Certifying the spin gap of an acyclic C₁₂H₁₄ non-Kekulé diradical in the Hubbard model

The molecule is C₁₂H₁₄, with the SMILES [CH2]C=CC(=CC=C)C(C=C)=C[CH2]. Its 12 carbons, numbered in that order, have one π orbital each, and the 11 bonds are 1–2–…–7, 8–9–10, 11–12, 4–8 and 8–11. The Hamiltonian is H = −t Σ hᵢⱼ + U Σ nᵢ↑nᵢ↓, where hᵢⱼ = Σσ (c†ᵢσ cⱼσ + h.c.) hops along a bond. Here t = 1 and U = 1.5, so energies are in units of t.

For 12 π electrons in this finite lattice model, E(S) is the lowest energy with total spin S. Which spin lies lowest, and by how much?

Bounds are rounded outwards (lower ones down, upper ones up). Gaps and ratios come from the rounded numbers.

The Hückel levels are ±2.194, ±1.590, ±1.414, ±1, ±0.811 and 0 (twice), so 12 free electrons leave an open shell, with two in the two orbitals at 0. That level is spanned by |1⟩ − |3⟩ + |5⟩ − |7⟩ and |1⟩ − |3⟩ + |8⟩ − |10⟩ − |12⟩. Atoms 1, 3, 5, 7, 8, 10 and 12 form one sublattice, against five in the other, so Lieb's theorem gives S = 1, but not the size of the gap. The table has the first four of the seven possible spins.

S | multiplets | free electrons | E(S) ≤ (Lanczos vector)
0 | 226,512 | −14.02 | −10.149
1 | 382,239 | −14.02 | −10.278
2 | 196,625 | −12.40 | −9.023
3 | 44,044 | −10.40 | −7.606

The trial states suggest Δ = E(0) − E(1) ≈ 0.129, but a positive lower bound on Δ needs a lower bound on E(0) above −10.278. We minimize ⟨H⟩ over moments for which ⟨A†B⟩ is a positive semidefinite matrix, and verify the dual solution in interval arithmetic. The sector enters as ⟨A†Z⟩ = 0 for Z = Σnᵢ − 12 and the total Sᶻ − S and S⁺, which annihilate a multiplet's top state. Moments are averaged over particle–hole conjugation and the four permutations of the atoms that preserve H. Rung 0 draws A and B from 1, cᵢσ, nᵢ, nᵢ↑nᵢ↓, cᵢ↑cᵢ↓ and the spins Sᵢ, and each later rung adds a family, all together with adjoints, spin-rotated images and i ↔ j.

rung | added | moments | seconds | E(0) ≥ | E(1) ≥ | Δ ≥ | Δ ≤
0 | – | 142 and 249 | 0.3 | −14.019 | −14.019 | −3.741 | 3.870
1 | nᵢ↓cᵢ↑ on the 12 atoms | 182 and 334 | 0.3 | −10.819 | −10.546 | −0.541 | 0.397
2 | Sᶻᵢcⱼ↑ + S⁻ᵢcⱼ↓ on the 11 bonds | 306 and 604 | 1.1 | −10.484 | −10.384 | −0.206 | 0.235
3 | Sᶻᵢcₖ↑ + S⁻ᵢcₖ↓ on the 12 pairs i, k two bonds apart | 521 and 1064 | 2.8 | −10.404 | −10.348 | −0.126 | 0.199
4 | nᵢcⱼ↑ on the 11 bonds | 762 and 1585 | 7.5 | −10.390 | −10.333 | −0.112 | 0.184
5 | c†ᵢσ cⱼσ′ and cᵢσ cⱼσ′ on the 11 bonds | 902 and 1895 | 12 | −10.386 | −10.330 | −0.108 | 0.181
6 | c†ⱼ↓cᵢ↑cᵢ↓ on the 11 bonds | 1198 and 2521 | 21 | −10.352 | −10.306 | −0.074 | 0.157

No rung proves Δ > 0: the last leaves 0.203 between the bounds on E(0), which is 1.6 times the expected gap. The differences of each rung's two lower bounds, −0.273, −0.100, −0.056, −0.057, −0.056 and −0.046 from rung 1 on, are only estimates, and rungs 1, 2, 3, 4, 5 and 6 have the sign opposite to the trial states'.

Fixing Sᶻ = 0 alone could never prove this order, since the triplet has such a component too. At rung 5 the bound with no condition on the spin is −10.399, against −10.386 for S = 0.

Some uncertified moments at rung 6, beside the symmetry-averaged trial states', are:

moment | S = 0, optimum | S = 0, trial | S = 1, optimum | S = 1, trial
⟨Sᶻ₁⟩ | 0.000 | 0.000 | 0.194 | 0.194
⟨Sᶻ₂⟩ | 0.000 | 0.000 | −0.045 | −0.050
⟨Sᶻ₃⟩ | 0.000 | 0.000 | 0.186 | 0.192
⟨Sᶻ₄⟩ | 0.000 | 0.000 | −0.046 | −0.052
⟨Sᶻ₈⟩ | 0.000 | 0.000 | 0.148 | 0.155
⟨Sᶻ₉⟩ | 0.000 | 0.000 | −0.040 | −0.044
⟨Sᶻ₁₀⟩ | 0.000 | 0.000 | 0.154 | 0.157
⟨h₁₂⟩ | 1.480 | 1.540 | 1.495 | 1.510
⟨h₂₃⟩ | 1.137 | 1.073 | 1.116 | 1.108
⟨h₃₄⟩ | 1.089 | 1.191 | 1.088 | 1.091
⟨h₄₈⟩ | 0.937 | 0.689 | 0.936 | 0.934
⟨h₈₉⟩ | 0.995 | 1.060 | 0.976 | 0.971
⟨h₉,₁₀⟩ | 1.560 | 1.500 | 1.578 | 1.586
electrons per orbital at −1.000 | 1.940 | 1.937 | 1.939 | 1.941
electrons per orbital at −0.811 | 1.932 | 1.906 | 1.920 | 1.933
electrons per orbital at 0.000 | 1.000 | 1.000 | 1.000 | 1.000
electrons per orbital at 0.811 | 0.068 | 0.094 | 0.080 | 0.067

For other values of U the first rungs give these lower bounds on Δ.

U | E(1) ≤ | E(0) ≤ | difference | rung 1 | rung 2 | rung 3 | rung 4 | rung 5 | rung 6
1 | −11.402 | −11.305 | 0.097 | −0.365 | −0.135 | −0.082 | −0.072 | −0.068 | −0.047
2 | −9.275 | −9.124 | 0.151 | −0.701 | −0.272 | −0.166 | −0.151 | −0.146 | −0.102
4 | −6.349 | −6.189 | 0.160 | −1.098 | −0.425 | −0.238 | −0.225 | −0.224 | −0.167
8 | −3.635 | −3.528 | 0.107 | −1.101 | −0.386 | −0.169 | −0.162 | −0.159 | −0.111
16 | −1.894 | −1.837 | 0.057 | −0.734 | −0.229 | −0.070 | −0.066 | −0.064 | −0.045